Rotational levels of ²⁷Al¹²C up to J = 80

For the ⁴Σ⁻ state of ²⁷Al¹²C, with electron spin ignored, let ρ = r/(1.973 Å) > 0 be the scaled bond length and z = 1 − 1/ρ. At rotational quantum number J, in cm⁻¹,

H_J = 0.5214(−d²/dρ² + J(J + 1)/ρ²) + V, V = 200600z² − 183000z³ − 131000z⁴ − 144000z⁵ + 2600000z⁶.

The constant B = 0.5214 belongs to the reduced mass 8.3059 u. V was fitted to CCSD(T)/def2-TZVPP energies from 1.70 to 2.46 Å (rms error 3 cm⁻¹ about its unrounded minimum) and made to keep a single well outside that range; the rounded numbers define H_J.

Bound the lowest eigenvalue E(J) for J ≤ 80, and the rotational constant B₀ = 0.5214⟨1/ρ²⟩ of the J = 0 state. All claims are about this model, not about experiment.

Bounds, including the coefficients of linear ones, the range of B₀'s percentage change and any figure marked "at least", are rounded outwards (lower ones down, upper ones up). Gaps and percentages come from the printed numbers.

By Sturm's theorem V ≥ 151280(z − 0.0003)² − 0.06 for all z < 1. The right side is Kratzer's potential, 151280/ρ² − 302469.2/ρ + 151189.2. Its 1/ρ² term joins the centrifugal one, leaving a Coulomb problem at any J. With g = 151280/0.5214 = 290141.926 and n = ½ + √(g + (J + ½)²),

E(J) ≥ 151280·0.9997²·(1 − g/n²) − 0.06.

At J = 0, n = 539.148471 and E ≥ 280.3; at J = 80, n = 545.130311 and E ≥ 3574.1. The curve 150000z², also under V and with its own g = 287686.997, gives a lower bound β on the next level when n is raised by 1.

Trial functions ρ^p exp(−bρ) have rational moments. For J = 0 take p = 619.7 and b = 618, so that (1239.4 − k)⟨zᵏ⁺¹⟩ = (3.4 − 2k)⟨zᵏ⟩ + k⟨zᵏ⁻¹⟩ and ⟨z⟩ = 0.00274, ⟨z²⟩ = 0.000810595, ⟨z³⟩ = 4.04×10⁻⁶, ⟨z⁴⟩ = 1.96×10⁻⁶, ⟨z⁵⟩ = 5.79×10⁻⁹ and ⟨z⁶⟩ = 7.90×10⁻⁹. The kinetic energy is 0.5214·618²/1238.4 = 160.800 and ⟨V⟩ = 162.605 − 0.739 − 0.257 − 0.001 + 0.021. The sum ε, rounded up below, is an upper bound, and with the variance σ² Temple's lower bound is ε − σ²/(β − ε).

J | Kratzer's bound | p | b | ε | σ² | β | Temple's bound
0 | 280.3 | 619.7 | 618 | 322.43 | 107 | 835.6 | 322.22
20 | 498.2 | 618.4 | 616 | 540.17 | 108 | 1052.4 | 539.95
40 | 1127.7 | 617.3 | 613 | 1169.92 | 107 | 1678.7 | 1169.70
60 | 2158.5 | 614.6 | 607 | 2203.75 | 108 | 2704.2 | 2203.53
80 | 3574.1 | 610.04 | 598 | 3628.55 | 109 | 4112.4 | 3628.31

At J = 80 the gap between the bounds, relative to the rotational energy 3306, is 1.6% with Kratzer's curve (200 ms) and 0.0073% with Temple's (60 ms, given β). Mixing in the powers ρ^(p−2) to ρ^(p+2) gives [3628.48137, 3628.48149], or 3.6×10⁻⁶% (4 ms, given β, p and b), and with ρ^(p−4) to ρ^(p+4) the gap is 3.0×10⁻⁸% (7 ms). Those nine functions give 322.374055 ≤ E(0) ≤ 322.374056, 540.107703 ≤ E(20) ≤ 540.107704, 1169.858847 ≤ E(40) ≤ 1169.858848, 2203.691747 ≤ E(60) ≤ 2203.691748 and 3628.481465 ≤ E(80) ≤ 3628.481466.

H_J is linear in λ = J(J + 1), so E is a minimum of linear functions and concave in λ. It lies above the chord from λ = 0 to 6480, and below the line given by the J = 0 trial function, whose ⟨1/ρ²⟩ is 1236²/(1239.4·1238.4). For all 81 values of J at once,

322.374 + 0.510201λ ≤ E(J) ≤ 322.43 + 0.518962λ.

At J = 40 (λ = 1640) this reads 1159.10364 ≤ E ≤ 1173.52768. The chord loses 11 there, against 42 for Kratzer's curve.

B₀ is the slope at λ = 0, so it lies between the slopes of the chords on either side. The operator is just as well defined for the unphysical λ = ±¼. Thirteen functions give E ≥ 322.244309863 at λ = −¼, E ≤ 322.374055743 at 0 and E ≥ 322.503801452 at ¼, so 0.51898283 ≤ B₀ ≤ 0.51898352. Zero-point motion thus changes the rotational constant of ²⁷Al¹²C by −0.4636% to −0.4634%. Dunham's first-order estimate, with ω = 2√(0.5214·200600) and a₁ = −183000/200600 − 2, is B + 3B²(1 + a₁)/ω = 0.51898882, too high by at least 5.2×10⁻⁶.

Concavity also makes the rigid rotor E(0) + B₀λ an upper bound. Its certified excess, beside the usual centrifugal estimate (0.5214²/200600)λ², is:

J | excess | estimate
20 | [0.23913, 0.23944] | 0.2390615
40 | [3.6470, 3.6482] | 3.64501
60 | [18.1594, 18.1620] | 18.15404
80 | [56.9013, 56.9059] | 56.906403

At J = 80 the estimate is too high by at least 0.00050.

Gaps and ratios use the printed bounds unless stated. Intermediate decimals and uncertified values are each rounded from full precision.